One proton and two neutrons in the 0d5/2 shell with a schematic force: bounds on the lowest I = 5/2, T = 1/2 level

One proton and two neutrons occupy one j = 5/2 orbit, a finite basis of 12 states. In MeV,
H = −n₀ + n₂ − n₅,
where n_J counts the pairs of angular momentum J = 0, …, 5 (isospin 1 for even J, 0 for odd). Bound E, the lowest of the two levels with total spin I = 5/2 and isospin T = 1/2.

After allowing for any numerical error, bounds are rounded outwards (lower ones down, upper ones up). Gaps and percentages come from the printed numbers.

⟨H⟩ depends only on the mean n_J ≥ 0, so minimizing it under any conditions that every state obeys bounds E from below. There are 3·2/2 = 3 pairs, so E ≥ 3·(−1) = −3. Written as a sum over pairs, T² fixes Y = n₀ + n₂ + n₄ at T(T + 1)/2 + 3·3·1/8 = 3/2. Likewise I² fixes X = 2 n₁ + 6 n₂ + 12 n₃ + 20 n₄ + 30 n₅ at I(I + 1) + 3·1·j(j + 1) = 35/4 + 105/4 = 35. These sum rules give −2.643, at n₀ = 3/2, n₁ = 5/14 and n₅ = 8/7.

The square of the rank-k multipole operator (k = 2, …, 5) can't be negative. Recoupled into pairs, it is G_k = 3 + 2 Σ R_k(J) n_J ≥ 0, with R_k(J) = −6(−1)^J{5/2 5/2 J; 5/2 5/2 k} (a 6j symbol). The isovector one (k ≥ 1) is G′_k = 9 + 2 (Σ_(J even) − 3 Σ_(J odd)) R_k(J) n_J ≥ 0. The SO(5) quasi-spin Casimir gives n₀ = [(3 − v)(15 − v)/4 + t(t + 1) − 3/4]/6 at seniority v and reduced isospin t. State counting allows (v, t) = (1, 1/2) and (3, 1/2), with n₀ = 7/6 and 0, so n₀ ≤ 7/6.

Of these 10 inequalities the minimum violates one. Each step imposes the violated one that raises the bound most.
1. Imposing n₀ ≤ 7/6 gives E ≥ −2.072, at n₀ = 7/6, n₁ = 25/42, n₄ = 1/3 and n₅ = 19/21.
Now all 10 hold. The linear program's multipliers give a certificate, in which no term after the first is negative in this sector. Using Σ n_J = 3,
H = −29/14 + (1/2) n₂ + (5/14) n₃ + (12/7) (7/6 − n₀) + (9/14) (Y − 3/2) − (1/28) (X − 35) ≥ −29/14.
Leaving out one group at a time, the linear program falls to −2.643 without seniority, and can spare the G′_k, the even-rank G_k or the odd-rank G_k.

Trial states in this sector bound E from above. The one of seniority 1, with n_J ≈ 1.17, 0.21, 0.12, 0.50, 0.21, 0.79, gives E ≤ −1.833. One of greatest G₂, with n_J ≈ 0.98, 0.43, 0.50, 0.07, 0.02, 1.00, gives E ≤ −1.485. The best I = 5/2, T = 1/2 vector in 9 determinants (4 ms), with n_J ≈ 1.17, 0.23, 0.14, 0.46, 0.19, 0.81, gives E ≤ −1.835. The best vector's excess of 0.237 MeV over −2.072 comes from the certificate's terms (multiplier times value in the unrounded state), led by (5/14)·0.460 for n₃ (69%) and (1/2)·0.140 for n₂ (30%).

For O of the form a†a†a† (T1) or a†a†a (T2), the three-body terms of O†O + OO† ≥ 0 cancel, which leaves 25 matrix conditions on the n_J, of size ≤ 6. Step 1 violates one, namely T2 at rank 1/2 and isospin 1/2. That one implies −65 n₀ − 57 n₁ + 217 n₂ + 249 n₃ − 29 n₄ + 62 n₅ ≥ 0, where step 1 has −63, and this cut alone gives −1.986. With all 25, a minimum (uncertified) has n_J ≈ 1.17, 0.44, 0.03, 0.23, 0.31, 0.84.
conditions | E ≥ | gap | time
sum rules | −2.643 | 56% | <1 ms
linear program | −2.072 | 16% | <1 ms
+ T1 | −2.072 | 16% | 10 ms
+ T2 | −1.978 | 9.9% | 30 ms
Gaps to the upper bound are shares of the 1.449 MeV of binding below −0.386, the mean energy of all T = 1/2 states. So −1.978 ≤ E ≤ −1.835 MeV, with the lower bound from the T2 row, whose own certificate isn't printed.

Nearby spins have these numbers of levels, two lower bounds and upper bound.
I | levels | linear program | + T1, T2 | E ≤
1/2 | 1 | 0.42 | 0.51 | 1.51
3/2 | 1 | 0.21 | 0.35 | 0.43
5/2 | 2 | −2.08 | −1.98 | −1.83
7/2 | 2 | −0.33 | −0.20 | −0.09
9/2 | 1 | −0.65 | −0.57 | 0.10
11/2 | 1 | −1.04 | −1.02 | −0.77
13/2 | 1 | −1.50 | −1.50 | −1.49
The lowest T = 1/2 level lies at or below −1.83. Run on all 7 possible spins, the linear program proves that it has I = 5/2, the least bound among the rest being −1.50 at I = 13/2.